Building Bazley's bound for ¹Σ⁺, ³Σ⁺ and ³Π in LiHe₂H⁶⁺ (line with spacings R, 2R and R, R = 1.25 bohr)

Two electrons move in the continuum around fixed nuclei: Li, H, He(1) and He(2) lie on a line in that order, with spacings R, 2R and R, where R = 1.25. In atomic units Ĥ = h₁ + h₂ + 1/r₁₂, with h = −∇²/2 − 3/r_Li − 1/r_H − 2/r_He(1) − 2/r_He(2). Energies omit the nuclear repulsion, 3/1.25 + 4/1.25 + 2/2.5 + 2/3.75 + 6/3.75 + 6/5 ≈ 9.733. The point group is C∞v, of whose rotations about the z axis only multiples of 45° are used to sort the states. In each of the sectors ¹Σ⁺ (totally symmetric), ³Σ⁺ and ³Π (transforming like x), the levels are E₀ ≤ E₁ ≤ …, with each multiplet counted once. Which configurations carry the lower bound on E₀?

Bounds are rounded outwards (lower ones down, upper ones up), and M's diagonal is rounded up with a margin. Gaps and percentages come from the printed numbers.

The states of h below −1.56 are counted by the eigenvalues above 1 of its Birman–Schwinger kernel. Expanding that in 2024 Sturmians, with a bound on the rest, shows that eigenvalue number 24 is at most 0.977, so there are only 23: 9×σ + 5×π + 2×δ. Gaussian orbitals |i⟩ approximate those, and 2×π + 5×σ more, marked °, allow for correlation. Bounds on their residuals prove h ≥ Σ eᵢ|i⟩⟨i| − 1.56(1 − P), where P projects on all 32. These are the main ones used below, with their radius about the centre of charge, their mean inverse distance from each kind of centre (which shows where they sit) and their e:

orbital | √⟨r²⟩ | ⟨1/r_Li⟩ | ⟨1/r_H⟩ | ⟨1/r_He(1)⟩ | ⟨1/r_He(2)⟩ | e
1σ | 2.36 | 2.97 | 0.84 | 0.27 | 0.20 | −6.265
2σ | 2.05 | 0.24 | 0.35 | 1.71 | 1.32 | −5.024
3σ | 2.27 | 0.28 | 0.44 | 1.16 | 1.48 | −3.846
4σ | 1.72 | 0.82 | 1.35 | 0.54 | 0.42 | −3.524
1π | 2.3 | 0.62 | 0.61 | 0.43 | 0.33 | −2.752
2π | 2.5 | 0.43 | 0.43 | 0.62 | 0.54 | −2.613
5σ | 2.5 | 0.54 | 0.62 | 0.60 | 0.38 | −2.471
6σ | 3.0 | 0.73 | 0.48 | 0.38 | 0.27 | −2.333
7σ | 2.7 | 0.37 | 0.45 | 0.51 | 0.53 | −2.083
3π | 2.6 | 0.43 | 0.46 | 0.44 | 0.43 | −2.060
8σ | 3.4 | 0.37 | 0.43 | 0.36 | 0.45 | −1.875
4π | 3.5 | 0.28 | 0.32 | 0.41 | 0.34 | −1.652
11σ° | 2.7 | 1.05 | 0.69 | 0.63 | 0.45 | −1.164
12σ° | 2.4 | 1.35 | 0.67 | 0.97 | 0.68 | −0.906
14σ° | 2.6 | 1.44 | 0.84 | 0.83 | 0.59 | −0.494

Without repulsion a configuration has its bare energy, the sum of its e. A state with an electron outside P is only known to lie above −6.265 − 1.56 = −7.825, a ceiling on every bound from these orbitals. Bazley's projection restores part of the repulsion: by Cauchy–Schwarz, 1/r₁₂ is at least the operator that is (Q r₁₂ Q)⁻¹ on a set Q of configurations and 0 elsewhere, so that replacement lowers every level. A bound is set either by an eigenvalue of the matrix inside Q or by something left outside. Q starts from the lowest configuration. Each later step adds the lowest one outside if that holds the bound down, and otherwise the one that gains most at that step. The first few give a certificate: with their bare energies D on a diagonal and a rounded matrix M ≥ Q r₁₂ Q, completing squares in D + M⁻¹ − x leaves as many negative ones as there are eigenvalues below x. That is done with the exact M⁻¹ and shown rounded, without terms under 0.0005, and rounding M and x can leave it a little below the table's row for the same configurations. The conclusions use each table's last row, and not these short certificates.

¹Σ⁺ has 14·15/2 (σ⊗σ) + 7·8/2 (π⊗π) + 2·3/2 (δ⊗δ) = 136 configurations. From above, 256 correlated Gaussians give −11.0336, which leaves 1.4964 to recover from bare (1σ)².

added to Q | its bare energy | bound set by | E₀ ≥ | recovered
(1σ)² | −6.265 − 6.265 = −12.530 | 1σ 2σ | −11.289 | 82.9%
1σ 2σ | −6.265 − 5.024 = −11.289 | Q's matrix | −11.175 | 90.6%
1σ 6σ | −6.265 − 2.333 = −8.598 | Q's matrix | −11.153 | 92.0%
1σ 4σ | −6.265 − 3.524 = −9.789 | Q's matrix | −11.131 | 93.5%
1σ 12σ° | −6.265 − 0.906 = −7.171 | Q's matrix | −11.120 | 94.2%
1σ 14σ° | −6.265 − 0.494 = −6.759 | Q's matrix | −11.099 | 95.6%
1σ 8σ | −6.265 − 1.875 = −8.140 | Q's matrix | −11.085 | 96.6%
all 136 |  | Q's matrix | −11.047 | 99.1%

For the first three, with x = −11.156:

rows of M | rows of M⁻¹, to four decimals | diagonal of D + M⁻¹ − x
0.739  −0.009  −0.177 | 1.3789  0.0031  0.1072 | 0.0049
−0.009  4.213  −0.005 | 0.0031  0.2374  0.0008 | 0.1044
−0.177  −0.005  2.276 | 0.1072  0.0008  0.4477 | 3.0057

The quadratic form is about 3.006(v₃ + 0.036v₁)² + 0.104(v₂ + 0.029v₁)² + 0.0010v₁². Outside Q nothing is below 1σ 3σ at −10.111, so E₀ ≥ −11.156, against the table's −11.153.

³Σ⁺ has 14·13/2 (σ⊗σ) + 7·6/2 (π⊗π) + 2·1/2 (δ⊗δ) = 113 configurations. From above, 256 correlated Gaussians give −11.0335, which leaves 0.2555 to recover from bare 1σ 2σ.

added to Q | its bare energy | bound set by | E₀ ≥ | recovered
1σ 2σ | −6.265 − 5.024 = −11.289 | Q's matrix | −11.052 | 92.8%
1σ 3σ | −6.265 − 3.846 = −10.111 | Q's matrix | −11.048 | 94.3%
2σ 4σ | −5.024 − 3.524 = −8.548 | Q's matrix | −11.047 | 94.7%
2σ 5σ | −5.024 − 2.471 = −7.495 | Q's matrix | −11.047 | 94.7%
2σ 11σ° | −5.024 − 1.164 = −6.188 | Q's matrix | −11.047 | 94.7%
1σ 7σ | −6.265 − 2.083 = −8.348 | Q's matrix | −11.047 | 94.7%
2σ 6σ | −5.024 − 2.333 = −7.357 | Q's matrix | −11.047 | 94.7%
all 113 |  | Q's matrix | −11.046 | 95.1%

For the first three, with x = −11.048:

rows of M | rows of M⁻¹, to four decimals | diagonal of D + M⁻¹ − x
4.22  −0.60  −0.23 | 0.2429  0.0350  0.0185 | 0.0019
−0.60  4.17  0.00 | 0.0350  0.2448  0.0027 | 1.1818
−0.23  0.00  3.02 | 0.0185  0.0027  0.3325 | 2.8325

The quadratic form is about 2.833(v₃ + 0.007v₁ + 0.001v₂)² + 1.182(v₂ + 0.030v₁)² + 0.0008v₁². Outside Q nothing is below 1σ 4σ at −9.789, so E₀ ≥ −11.048, against the table's −11.047.

³Π has 14·7 (σ⊗π) + 7·2 (π⊗δ) = 112 configurations. From above, 256 correlated Gaussians give −8.6732, which leaves 0.3438 to recover from bare 1σ 1π.

added to Q | its bare energy | bound set by | E₀ ≥ | recovered
1σ 1π | −6.265 − 2.752 = −9.017 | 1σ 2π | −8.878 | 40.4%
1σ 2π | −6.265 − 2.613 = −8.878 | Q's matrix | −8.690 | 95.1%
1σ 3π | −6.265 − 2.060 = −8.325 | Q's matrix | −8.687 | 96.0%
1σ 4π | −6.265 − 1.652 = −7.917 | Q's matrix | −8.686 | 96.3%
4σ 2π | −3.524 − 2.613 = −6.137 | Q's matrix | −8.685 | 96.6%
1π 5σ | −2.752 − 2.471 = −5.223 | Q's matrix | −8.685 | 96.6%
1π 11σ° | −2.752 − 1.164 = −3.916 | Q's matrix | −8.685 | 96.6%
all 112 |  | Q's matrix | −8.683 | 97.1%

For the first three, with x = −8.688:

rows of M | rows of M⁻¹, to four decimals | diagonal of D + M⁻¹ − x
2.38  −1.11  0.01 | 0.4989  0.1692  0.0418 | 0.1699
−1.11  3.48  −0.84 | 0.1692  0.3637  0.0926 | 0.1737
0.01  −0.84  3.28 | 0.0418  0.0926  0.3285 | 0.6915

The quadratic form is about 0.691(v₃ + 0.060v₁ + 0.134v₂)² + 0.167(v₁ + 0.978v₂)² + 0.0013v₂². Outside Q nothing is below 1σ 4π at −7.917, so E₀ ≥ −8.688, against the table's −8.687. Ignoring everything outside Q, 1σ 1π alone, with its own ⟨r₁₂⟩, would give the false −9.017 + 1/2.369 ≈ −8.595. Using only M's diagonal would give −8.597, which is 0.0762 above the upper bound.

Taking out of the full Q every configuration with an orbital of one symmetry lowers the bounds by:

orbitals | ¹Σ⁺ | ³Σ⁺ | ³Π
σ | 1.483 (to bare (1σ)²) | 0.243 (to bare 1σ 2σ) | 0.334 (to bare 1σ 1π)
π | under 0.001 | under 0.001 | 0.334 (to bare 1σ 1π)
δ | under 0.001 | under 0.001 | under 0.001

The full bounds took 31 s. In the vector that attains each (uncertified), the slack comes from the projected repulsion and from replacing h by e. Those two parts reach from the unrounded bound up to that vector's own true energy, and so need not add up to the gap to the Gaussians' upper bound. That gap is also given relative to the ionization energy (the ion's ground energy, from a separate trial function, less this level's upper bound: −6.257 + 11.033 = 4.776 for ¹Σ⁺, −6.257 + 11.033 = 4.776 for ³Σ⁺, −6.257 + 8.673 = 2.416 for ³Π).

sector | leading weights | true − projected repulsion | ⟨h₁ + h₂⟩ − bare | gap
¹Σ⁺ | 1σ 2σ 0.992, (1σ)² 0.0062, 1σ 3σ 0.00077 | 0.2502 − 0.2492 = 0.0010 | 0.0124 | 0.0134 (0.28%)
³Σ⁺ | 1σ 2σ 0.999, 1σ 3σ 0.00092 | 0.2421 − 0.2420 = 0.0001 | 0.0124 | 0.0125 (0.26%)
³Π | 1σ 2π 0.530, 1σ 1π 0.466, 1σ 3π 0.0027 | 0.2588 − 0.2577 = 0.0011 | 0.0088 | 0.0098 (0.41%)